Periodic minorants for the fluxonium potential 2φ² − 10 cos φ + cos 2φ

A Josephson junction shunted by an inductor, at zero flux, has H = 4n² + V in units of its charging energy, with V = 2φ² − 10 cos φ + cos 2φ. Here n = −i d/dφ, and φ runs over the whole line. Bound the two lowest levels, E₀ and E₁.

Bounds, including those on π² and E₁ − E₀, are rounded outwards (lower ones down, upper ones up). Gaps come from the printed numbers.

Replacing the cosines by −11 leaves an oscillator of frequency √32, so E₀ ≥ −8.18 and E₁ ≥ −2.52. To do better, take a whole number M, put z = cos(φ/M), and keep the first J of the positive terms in φ² = M²[2(1 − z) + (1/3)(1 − z)² + (4/45)(1 − z)³ + …], for |φ| ≤ πM. Neumann cuts at ±πM only lower the levels, so in each parity the lesser of the inner level and the least V outside is a lower bound. With M = 2, V > 67.4 outside, as π² > 9.8, and J = 1 gives V ≥ 8z⁴ − 28z² − 16z + 27 inside. The inner problem's lowest even and odd states ψ have the sign of a factor G, so μₜ = ∫zᵗGψ dφ are moments of a positive measure (Handy and Bessis). Write (H − E)Gh(z) = GR, with primes for d/dz. Then ∫GRψ dφ = 0 is their recursion.
For E₀, with G = 1 and μ₀ = 1:
  R = (z² − 1)h″ + zh′ + (8z⁴ − 28z² − 16z + 27 − E)h
  8μₜ₊₄ − 28μₜ₊₂ − 16μₜ₊₁ + [(t² + 27) − E]μₜ − t(t − 1)μₜ₋₂ = 0
  μ₄ = −3.375 + 0.125E + 2μ₁ + 3.5μ₂
  μ₅ = −3.5μ₁ + 0.125Eμ₁ + 2μ₂ + 3.5μ₃
  μ₆ = (−185 + 7E + 112μ₁ + 134μ₂ + 2Eμ₂ + 32μ₃)/16
At E = −4.7,
  h = z⁴ − 1.6z³ + 1.3z² − 0.52z + 0.116
  h′ = 4z³ − 4.8z² + 2.6z − 0.52
  h″ = 12z² − 9.6z + 2.6
  R = 8z⁸ − 12.8z⁷ − 17.6z⁶ + 24.64z⁵ + 37.828z⁴ − 71.36z³ + 39.482z² − 9.26z + 1.0772
R is positive for −1 < z < 1. As h > 0 too, the local energy E + R/h exceeds E, and E₀ > −4.7 (Barta).
For E₁, with G = sin(φ/4) and μ₀ = 1:
  R = (z² − 1)h″ + (2z + 1)h′ + (8z⁴ − 28z² − 16z + 27.25 − E)h
  8μₜ₊₄ − 28μₜ₊₂ − 16μₜ₊₁ + [0.25(4t² + 4t + 109) − E]μₜ + tμₜ₋₁ − t(t − 1)μₜ₋₂ = 0
  μ₄ = (−109 + 4E + 64μ₁ + 112μ₂)/32
  μ₅ = (−4 − 117μ₁ + 4Eμ₁ + 64μ₂ + 112μ₃)/32
  μ₆ = (−747 + 28E + 432μ₁ + 518μ₂ + 8Eμ₂ + 128μ₃)/64
At E = 4.46,
  h = z⁶ + 0.3z⁴ + 0.46z³ + 0.27z² + 0.003z + 0.0385
  h′ = 6z⁵ + 1.2z³ + 1.38z² + 0.54z + 0.003
  h″ = 30z⁴ + 3.6z² + 2.76z + 0.54
  R = 8z¹⁰ − 25.6z⁸ − 12.32z⁷ + 58.55z⁶ − 11.656z⁵ − 31.775z⁴ + 12.7994z³ + 4.4273z² − 2.76163z + 0.340415
R is positive for −1 < z < 1, with minimum 0.0017 at z ≈ 0.722. Also h > 0, so E₁ > 4.46.

The table has the best bounds found for other M and J too, each with an exactly checked h. Diagonalization guides the choice of M, E and the highest moment, and the times leave out the lower orders run first. The gap is from E₀'s lower bound to its best upper bound, which is given below, relative to E₁ − E₀ ≈ 9.10.

M | J | highest moment in either parity | E₀ ≥ | E₁ ≥ | gap | seconds
2 | 1 | 16 | −4.482 | 4.52 | 0.0027 | 0.3
2 | 2 | 16 | −4.4596 | 4.633 | 1.9×10⁻⁴ | 0.3
3 | 1 | 20 | −4.469 | 4.589 | 0.0012 | 0.4
3 | 3 | 24 | −4.457871 | 4.64548 | 2.2×10⁻⁶ | 0.7
4 | 4 | 32 | −4.45785126 | 4.6456642 | 2.3×10⁻⁸ | 1
5 | 8 | 32 | −4.45785181 | 4.6456625 | 8.4×10⁻⁸ | 2

For M = 3 and J = 3 the potential is 32z⁶ − 48z⁴ − 41.6z³ + 28.8z² − 22.8z + 42.6. Moments up to z⁸, z¹², z¹⁶, z²⁰ and z²⁴ give E₀ ≥ −6.0, −4.481, −4.4594, −4.457891 and −4.457871.

From above, a Gaussian of variance v, and φ times it, have the energies
  1/v + 2v − 10 exp(−0.5v) + exp(−2v)
  3/v + 6v − 10(1 − v) exp(−0.5v) + (1 − 4v) exp(−2v)

oscillator states of each parity | v | E₀ ≤ | E₁ ≤
1 | 0.4 | −4.437 | 4.719
4 | 0.4 | −4.4578501 | 4.645700
12 | 0.4 | −4.45785105 | 4.6456669
45 | 0.3 | −4.45785105 | 4.6456669

So the best bounds put the transition energy E₁ − E₀ in [9.10351525, 9.10351816].